The anatomy of a DQG certificate for thiozone (S₃), (12e, 9o)

The model geometry is C2v, with these bond lengths in Å: S1–S2, S2–S3 1.93. Angle: S1–S2–S3 118°. H is the Coulomb Hamiltonian of 12 electrons in the 9 natural orbitals of a ¹A₁ CASSCF/cc-pVTZ solution, with 18 inner orbitals (9 a₁, 1 a₂, 2 b₁, 6 b₂) kept full. This finite model is defined by its integrals in double precision, and its lower bounds say nothing about the continuum.

Orbitals (C2v labels; main atomic weights):
1 (b₂): in-plane π(S–S); S1/S3 3p 86%, S2 3p 13%
2 (a₁): nonbonding; S1/S3 3p 64%, S2 3s 26%
3 (a₁): σ(S–S); S2 3p 53%, S1/S3 3p 43%
4 (b₁): π(S–S); S2 3p 64%, S1/S3 3p 35%
5 (b₂): σ(S–S); S1/S3 3p 67%, S2 3p 29%
6 (a₂): nonbonding π; S1/S3 3p 98%
7 (b₁): π*(S–S); S1/S3 3p 64%, S2 3p 35%
8 (a₁): σ*(S–S); S1/S3 3p 49%, S2 3p 25%
9 (b₂): σ*(S–S); S2 3p 47%, S1/S3 3p 42%

The determinant Φ with occupations |222222000⟩ lies at −1192.5917 hartree. E is H's lowest singlet eigenvalue, in millihartree (mEh) from there, and −E will be called the correlation energy. Which spin and symmetry blocks of the D, Q and G conditions carry the lower bound, and which squares hold its slack?

Energy bounds are rounded outwards (lower ones down, upper ones up). The gaps and percentages that follow come from the printed numbers, except the channels' shares in Φ and Ψ, which are rounded to add up to 100%.

⟨H⟩ is linear in the one- and two-electron density matrices (the moments), so its minimum under conditions that every state obeys is a lower bound, here certified in interval arithmetic. The minimizing moments are called the optimum. With annihilators a, occupations n = a†a and their total N, ⟨B†B⟩ ≥ 0 for any linear combination B of monomials aa (D), a†a† (Q) or a†a (G). For aaa (T1) or a†aa (T2), the three-electron terms cancel in ⟨B†B + BB†⟩ ≥ 0. T2′ is ⟨B†B + CC†⟩ ≥ 0, where C is of type a†aa and B adds single annihilators to it. The moments are spin-invariant, and obey the sum rules ⟨X(N − 12)⟩ = ⟨XS_z⟩ = 0 for X = 1 or a†a. So the 12 electrons form 21 singlet and 45 triplet pairs, and the 6 holes 6 and 9. The singlet operators are P(p,q) = (a_p↑a_q↓ + a_q↑a_p↓)/√2, P(p,p) = a_p↑a_p↓ and C(p,q) = (a†_p↑a_q↑ + a†_p↓a_q↓)/√2, and the triplets are represented by R(p,q) = a_p↑a_q↑ and M(p,q) = a†_p↑a_q↓. Each condition thus splits into a singlet and a triplet channel, which are matrices with a row for each operator.

Full CI (666 ¹A₁ functions) gives a state Ψ with the leading weights |222222000⟩ 0.878, |222220200⟩ 0.053, |222211110⟩ 0.013, |221221101⟩ 0.0065, |222022200⟩ 0.0059, |222112101⟩ 0.0045 and occupations 1.991, 1.987, 1.972, 1.970, 1.964, 1.862, 0.171, 0.049, 0.036. Ψ proves E ≤ −102.465 and is numerically exact, so a lower bound's gap to that is its own slack. DQG gives E ≥ −114.07 in 0.2 s, a gap of 11.605 mEh, or 11% of the correlation energy.

The multipliers found write H − L = Σ w B†B, with L the bound and w ≥ 0 in mEh, up to the sum rules and the spin average. So in Φ the squares add up to −L = 114.07 mEh. These are the largest, with the leading terms of each normalized B (all such details are uncertified).
block | terms of B that annihilate Φ | its other terms | w | ⟨B†B⟩ in Φ | product
G singlet B₂ | 0.49 C(5,8) − 0.38 C(6,7) − 0.37 C(3,9) + … | −0.20 C(7,6) + 0.10 C(8,5) − 0.07 C(9,3) + 0.04 C(9,2) + … | 889 | 0.056 | 49.8
G singlet A₁ | 0.49 C(5,9) − 0.48 C(3,8) − 0.39 C(4,7) + … | −0.14 C(7,4) + 0.13 C(6,6) − 0.12 C(4,4) + 0.08 C(9,5) − 0.08 C(3,3) + … | 747 | 0.042 | 31.4
Q singlet A₁ | 0.57 P†(2,2) + 0.41 P†(4,4) + 0.40 P†(5,5) + … | 0.16 P†(7,7) + 0.10 P†(8,8) + 0.08 P†(9,9) | 245 | 0.040 | 9.80
Q singlet A₁ | 0.65 P†(6,6) + 0.41 P†(4,4) − 0.38 P†(5,5) + … | 0.21 P†(7,7) − 0.04 P†(8,8) + … | 111 | 0.046 | 5.11
That is 84% of the sum.

In Ψ they add up to the gap, and the bound would be exact if every B annihilated Ψ. These are the largest there.
block | terms of B that annihilate Φ | its other terms | w | ⟨B†B⟩ in Ψ | product
G singlet B₂ | 0.49 C(5,8) − 0.38 C(6,7) − 0.37 C(3,9) + … | −0.20 C(7,6) + 0.10 C(8,5) − 0.07 C(9,3) + 0.04 C(9,2) + … | 889 | 0.0018 | 1.60
G singlet A₁ | 0.49 C(5,9) − 0.48 C(3,8) − 0.39 C(4,7) + … | −0.14 C(7,4) + 0.13 C(6,6) − 0.12 C(4,4) + 0.08 C(9,5) − 0.08 C(3,3) + … | 747 | 0.0011 | 0.822
Q singlet A₁ | 0.57 P†(2,2) + 0.41 P†(4,4) + 0.40 P†(5,5) + … | 0.16 P†(7,7) + 0.10 P†(8,8) + 0.08 P†(9,9) | 245 | 0.0022 | 0.539
G singlet B₂ | 0.57 C(8,9) + 0.44 C(3,9) − 0.30 C(1,8) + … | 0.04 C(7,6) − 0.04 C(9,2) − 0.03 C(8,5) + 0.02 C(9,3) + … | 174 | 0.0029 | 0.505
That is 30% of the sum.

Each channel's share of those two sums, over all its squares before rounding, and the bound without it:
channel | rows | in Φ | in Ψ | E ≥ without it | factor on the gap
D singlet | 45 | 3% | 4% | −115.47 | ×1.12
D triplet | 36 | < 1% | < 1% | −114.07 | ×1.00
Q singlet | 45 | 17% | 16% | −131.1 | ×2.47
Q triplet | 36 | 1% | 16% | −119.41 | ×1.46
G singlet | 81 | 74% | 51% | −487 | ×33.1
G triplet | 81 | 5% | 13% | −117.40 | ×1.29

Without the G singlet, the optimum violates G, for example on orbitals 5 [σ(S–S)], 6 [nonbonding π], 7 [π*(S–S)] and 8 [σ*(S–S)]. Take B₁ = a†₇↑a₆↑, B₂ = a†₆↓a₇↓ and B₃ = a†₅↑a₈↑.
rounded mean of | Ψ | optimum
B₁†B₁ = n₆↑(1−n₇↑) = n₆↑ − n₆↑n₇↑ | 0.914 | 0.747
B₂†B₂ = (1−n₆↓)n₇↓ = n₇↓ − n₆↓n₇↓ | 0.069 | 0.187
B₃†B₃ = (1−n₅↑)n₈↑ = n₈↑ − n₅↑n₈↑ | 0.013 | 0.136
B₁†B₂ = a†₆↑a₇↑a†₆↓a₇↓ = a†₆↑a†₆↓a₇↓a₇↑ | −0.221 | −0.367
B₁†B₃ = a†₆↑a₇↑a†₅↑a₈↑ = −a†₅↑a†₆↑a₈↑a₇↑ | 0.048 | 0.288
B₂†B₃ = a†₇↓a₆↓a†₅↑a₈↑ = −a†₅↑a†₇↓a₈↑a₆↓ | −0.016 | 0.000
For B = B₁ + B₂ − B₃, the last column gives ⟨B†B⟩ = 0.747 + 0.187 + 0.136 − 2×0.367 − 2×0.288 − 2×0.000 = −0.240, against 0.490 in Ψ.

Without the Q singlet, the optimum violates Q, for example on orbitals 4 [π(S–S)], 6 [nonbonding π] and 7 [π*(S–S)]. Take B₁ = a†₇↑a†₇↓, B₂ = a†₆↑a†₆↓ and B₃ = a†₄↑a†₄↓.
rounded mean of | Ψ | optimum
B₁†B₁ = (1−n₇↑)(1−n₇↓) = 1 − n₇↑ − n₇↓ + n₇↑n₇↓ | 0.897 | 0.837
B₂†B₂ = (1−n₆↑)(1−n₆↓) = 1 − n₆↑ − n₆↓ + n₆↑n₆↓ | 0.056 | 0.048
B₃†B₃ = (1−n₄↑)(1−n₄↓) = 1 − n₄↑ − n₄↓ + n₄↑n₄↓ | 0.007 | −0.001
B₁†B₂ = a₇↓a₇↑a†₆↑a†₆↓ = a†₆↑a†₆↓a₇↓a₇↑ | −0.221 | −0.256
B₁†B₃ = a₇↓a₇↑a†₄↑a†₄↓ = a†₄↑a†₄↓a₇↓a₇↑ | −0.074 | −0.135
B₂†B₃ = a₆↓a₆↑a†₄↑a†₄↓ = a†₄↑a†₄↓a₆↓a₆↑ | 0.018 | −0.034
The last column's −0.001 for B₃ is already impossible, and the cross terms make it worse. For B = B₁ + 2B₂ + 2B₃, ⟨B†B⟩ = 0.837 + 4×0.048 − 4×0.001 − 4×0.256 − 4×0.135 − 8×0.034 = −0.811, against 0.113 in Ψ.

Without the Q triplet, the optimum violates Q, for example on orbitals 1 [in-plane π(S–S)] and 6 [nonbonding π]. For B = a†₁↑a†₆↑, B†B = (1−n₁↑)(1−n₆↑) = 1 − n₁↑ − n₆↑ + n₁↑n₆↑ has the mean 0.001 in Ψ, but −0.004 in that optimum.

Without the G triplet, the optimum violates G, for example on orbitals 1 [in-plane π(S–S)], 6 [nonbonding π], 7 [π*(S–S)] and 8 [σ*(S–S)]. Take B₁ = a†₇↑a₆↓, B₂ = a†₆↑a₇↓ and B₃ = a†₁↑a₈↓.
rounded mean of | Ψ | optimum
B₁†B₁ = n₆↓(1−n₇↑) = n₆↓ − n₆↓n₇↑ | 0.903 | 0.881
B₂†B₂ = (1−n₆↑)n₇↓ = n₇↓ − n₆↑n₇↓ | 0.058 | 0.068
B₃†B₃ = (1−n₁↑)n₈↓ = n₈↓ − n₁↑n₈↓ | 0.001 | 0.002
B₁†B₂ = a†₆↓a₇↑a†₆↑a₇↓ = −a†₆↑a†₆↓a₇↓a₇↑ | 0.221 | 0.241
B₁†B₃ = a†₆↓a₇↑a†₁↑a₈↓ = −a†₁↑a†₆↓a₈↓a₇↑ | 0.004 | 0.015
B₂†B₃ = a†₇↓a₆↑a†₁↑a₈↓ = −a†₁↑a†₇↓a₈↓a₆↑ | 0.001 | −0.005
For B = B₁ − 3B₂ − 3B₃, the last column gives ⟨B†B⟩ = 0.881 + 9×0.068 + 9×0.002 − 6×0.241 − 6×0.015 − 18×0.005 = −0.115, against 0.102 in Ψ.

Dropping a single symmetry block of G gives these lower bounds, and factors on the gap.
symmetry | rows | singlet | triplet
A₁ | 23 | −270.8 (×14.5) | −115.56 (×1.13)
A₂ | 18 | −115.74 (×1.14) | −114.20 (×1.01)
B₁ | 18 | −116.63 (×1.22) | −114.15 (×1.01)
B₂ | 22 | −457 (×30.6) | −115.27 (×1.10)

Adding three-index channels to DQG, one at a time:
added | rows | E ≥ | gap closed | seconds
T1 doublet | 240 | −112.00 | 18% | 0.4
T1 quartet | 84 | −113.80 | 2.3% | 0.2
T2′ doublet | 738 | −103.256 | 93% | 3.0
T2′ quartet | 324 | −108.96 | 44% | 0.6
all four | 1386 | −103.256 | 93% | 3.9